Is there a gap in a four-state chain with the moves 01 ↔ 21 ↔ 23, 03 ↔ 22 and 10 ↔ 13?

Each site of an infinite chain has the states |0⟩, |1⟩, |2⟩, |3⟩, and H = Σhᵢ, where hᵢ acts on 2 consecutive sites as P₁ + P₂ + P₃ + P₄, with orthogonal projectors on
P₁: 2|01⟩ + |21⟩ − |23⟩
P₂: 2|03⟩ − |22⟩
P₃: |10⟩ + 2|13⟩
P₄: |11⟩
Bound Δ, the infimum of the positive spectrum over all finite defects and domain walls between zero-energy states.

All bounds are rounded outwards (lower ones down, upper ones up). The percentage width comes from the printed bounds, as does the percentage after “at least”, which is rounded down.

Up to period 3, the repeating patterns on which no term acts are 0, 3, 02 and 002.

Upper bounds. H maps a finite defect in such patterns only to other shapes and positions of it, and any positive level among these is at least Δ. A search of hundreds of defects for low levels gave these examples:
- …000 112 000…, …000 2112 000… and …000 2312 000… form a closed class, which stays in place. On it 6H = [[10,2,−2], [2,7,−1], [−2,−1,1]]. Here the lowest level is (6 − √30)/6 ≤ 0.08713.
- …000 3112 000…, …000 22112 000…, …000 20112 000…, …000 22312 000… and …000 3312 000… form a closed class, which stays in place. On it 30H = [[54,−12,0,0,0], [−12,41,10,−5,0], [0,10,50,−10,0], [0,−5,−10,11,−12], [0,0,0,−12,24]]. Here the lowest level is at most 0.06970, a root of 30x³ − 120x² + 123x − 8.
- …000 103112 000… belongs to a closed class of 21 shapes, which stays in place. Here the lowest level is at most 0.05602.
- …0202 333… reaches more than 1000 shapes. Keeping 3, 10, 40, 200, 1000 of them, always adding the narrowest neighbour (widths up to 2, 4, 6, 8, 11), and minimizing ⟨H²⟩/⟨H⟩, which ignores zero modes, gives Δ ≤ 0.184, 0.0750, 0.0533, 0.0468, 0.0436.

On 3 sites, h₁+h₂ splits the strings on which it acts into connected classes. Those with the lowest nonzero levels are:
001 021 023 (and 2 more with this spectrum): [[4,2,−2], [2,1,−1], [−2,−1,1]]/6, eigenvalues 0 (×2), 1
003 022 (and 5 more with this spectrum): [[4,−2], [−2,1]]/5, eigenvalues 0, 1
010 013 210 213 230 233: [[26,12,10,0,−10,0], [12,44,0,10,0,−10], [10,0,11,12,−5,0], [0,10,12,29,0,−5], [−10,0,−5,0,5,0], [0,−10,0,−5,0,5]]/30, characteristic polynomial x²(x − 1)²(6x² − 12x + 1), eigenvalues 0 (×2), (6 − √30)/6, 1 (×2), (6 + √30)/6
011 211 231: [[10,2,−2], [2,7,−1], [−2,−1,1]]/6, characteristic polynomial (x − 1)(6x² − 12x + 1), eigenvalues (6 − √30)/6, 1, (6 + √30)/6
031 033 201 221 223: [[24,0,0,−12,0], [0,24,0,0,−12], [0,0,20,10,−10], [−12,0,10,11,−5], [0,−12,−10,−5,11]]/30, characteristic polynomial x²(x − 1)(15x² − 30x + 14), eigenvalues 0 (×2), (15 − √15)/15, 1, (15 + √15)/15
032 203 222: [[4,0,−2], [0,4,−2], [−2,−2,2]]/5, eigenvalues 0, 4/5, 6/5
101 121 123 131: [[26,10,−10,12], [10,5,−5,0], [−10,−5,5,0], [12,0,0,24]]/30, characteristic polynomial x²(15x² − 30x + 13), eigenvalues 0 (×2), (15 − √30)/15, (15 + √30)/15
103 122 133: [[5,−2,2], [−2,1,0], [2,0,4]]/5, eigenvalues 0, 3/5, 7/5

Lower bounds. Let εₘ be the least nonzero level of m consecutive terms with open ends. Terms more than 1 apart commute, so their products are ≥ 0, and ‖h‖ ≤ 1. Squaring the block and adding its translates, as Knabe did, then gives Δ ≥ (mεₘ − 1)/(m − 1), which no length below makes positive. More flexibly, a semidefinite program makes Σᵢⱼhᵢhⱼ/(m − |i − j|) − γΣhᵢ/m + Y⊗1 − 1⊗Y ≥ 0 on the block, where Y acts on the excited states of m − 1 terms, within each class of strings that they connect. Over all translates Y cancels and only distant products are missing, so H² ≥ γH and Δ ≥ γ.
m | largest matrix | εₘ ≥ | in the class of | unknowns in Y | γ | seconds
2 | 6 | 0.0871 | 010 | 4 | fails (≈ −0.28) | 0.04
3 | 12 | 0.0696 | 0310 | 46 | 0.00961 | 0.3
4 | 24 | 0.0608 | 03103 | 393 | 0.0318 | 1
5 | 48 | 0.0560 | 010310 | 3070 | 0.0343 | 12
6 | 96 | 0.0500 | 0310310 | – | not run | 2

What mattered at m = 4. Each version of that inequality is limited by a worst block state (uncertified), whose products at distance 0, 1, … add up to about the best γ, in units of its energy. With Y = 0 it has 1, 3, 50, 46% of its energy on successive terms (averaged over degenerate states), whereas Y forces equal shares.
version | % of its energy in the leading parts of h | products by distance | γ
Y = 0 | P₁: 50, P₃: 24, P₄: 23, P₂: 3 | 1.000, −1.253, 0.013, 0.0004 | none
no products beyond distance 1 | P₃: 49, P₁: 44, P₂: 7 | 1.000, −1.064 | none
full | P₃: 48, P₁: 44, P₂: 8 | 1.0000, −1.0123, 0.0432, 0.0009 | 0.0318

So 0.0343 ≤ Δ ≤ 0.0436, a width of 21% of the upper bound. The level ε₆ exceeds Δ by at least 14%.